Casimir bounds for Cu₃Ni as a centred triangle

Site 1 is Ni²⁺ (s = 1); sites 2, 3, 4 are Cu²⁺ (s = 1/2). H = Σ J Sᵢ·Sⱼ over 6 bonds (model values, cm⁻¹):
J = 20 on 1–2, 1–3, 1–4, 2–3, 2–4, 3–4
Bound E₀, the lowest of its 24 energies, by splitting H into solvable pieces.

Bounds are rounded outwards (lower ones down, upper ones up). Gaps come from the printed bounds.

If H is a sum of pieces, E₀ is at least the sum of their lowest eigenvalues. S(A) sums the spins on the sites A, so S(A)² = Σ s(s+1) + 2Σ Sᵢ·Sⱼ. Two such spins of sizes a and b, coupled to c (written a ⊗ b → c), have S(A)·S(B) = [c(c+1) − a(a+1) − b(b+1)]/2. Images are under the 6 symmetries generated by (3 4) and (2 3).

Minimizing each bond, E₀ ≥ −3×20×(1/2)×(1 + 1) − 3×20×(1/2)×(1/2 + 1) = −105. That would need S₂·S(1,3,4) = −1 − 2×0.75 = −2.5, below its minimum −1.5.

A star is a site with some of its neighbours. A linear program shares the couplings among stars:
  10 S₁·S(2,3,4) ≥ −10×1×(3/2 + 1) = −25
  10 S₂·S(1,3,4) ≥ −10×(1/2)×(2 + 1) = −15; likewise S₃·S(1,2,4) and S₄·S(1,2,3)
Pairs in several pieces get their full J: 2×10 = 20 on 1–2, 2–3 (and pairs equivalent by symmetry). So E₀ ≥ −25 − 3×15 = −70. No weights do better: ⟨Sᵢ·Sⱼ⟩ = −5/6 on 1–2, 1–3, 1–4; −1/3 on 2–3, 2–4, 3–4 obeys all such inequalities at this energy. But it makes S(1,2,3,4)² = 4.25 + 2×(−3×5/6 − 3×1/3) = −2.75, below its minimum 0.75.

Adding triangles and tetrahedra:
  10 S(1,2,3,4)² ≥ 10×(1/2)×(3/2) = 7.5
Subtract the squares' s(s+1) terms, 10×2 + 30×0.75 = 42.5. So E₀ ≥ 7.5 − 42.5 = −35.

Any state's mean energy bounds E₀ from above. A collinear state with 2, 3 down frustrates 1–4, 2–3 and gives −2×10 − 2×5 + 5 + 10 = −15. In a coupled state Sᵢ acts as gᵢS(A) (projection theorem), with g = 1 at first. Joining A to B adds the energy K times the product S(A)·S(B), where K = Σ J gᵢgⱼ over the bonds between them:
  Align S(1,4) to 3/2: g = 1/3 for s = 1/2 and 2/3 for s = 1, inner bonds 20×0.5 = 10.
  Align S(2,3) to 1: g = 1/2, inner bonds 20×0.25 = 5.
  S(1,4) with S(2,3), 3/2 ⊗ 1 → 1/2: product (0.75 − 3.75 − 2)/2 = −2.5, K = 2×20×(1/2)×(2/3) + 2×20×(1/3)×(1/2) = 20, energy −50.
So E₀ ≤ 10 + 5 − 50 = −35, with S = 1/2.

method | certified E₀ | relative gap to −35.000
6 bonds | ≥ −105.000 | 200%
+ 16 stars | ≥ −70.000 | 100%
+ 5 triangles and tetrahedra | ≥ −35.000 | 0
SDP, ⟨O†O⟩ ≥ 0 for O linear in the spins (2 moments, <0.1 s) | ≥ −42.501 | 21%
SDP, O quadratic (4 moments, <0.1 s) | ≥ −39.333 | 12%
collinear | ≤ −15.000 | 57%
coupled | ≤ −35.000 | 0

The bounds meet: E₀ = −35 cm⁻¹ exactly, and the coupled state minimizes every piece of the last split at once.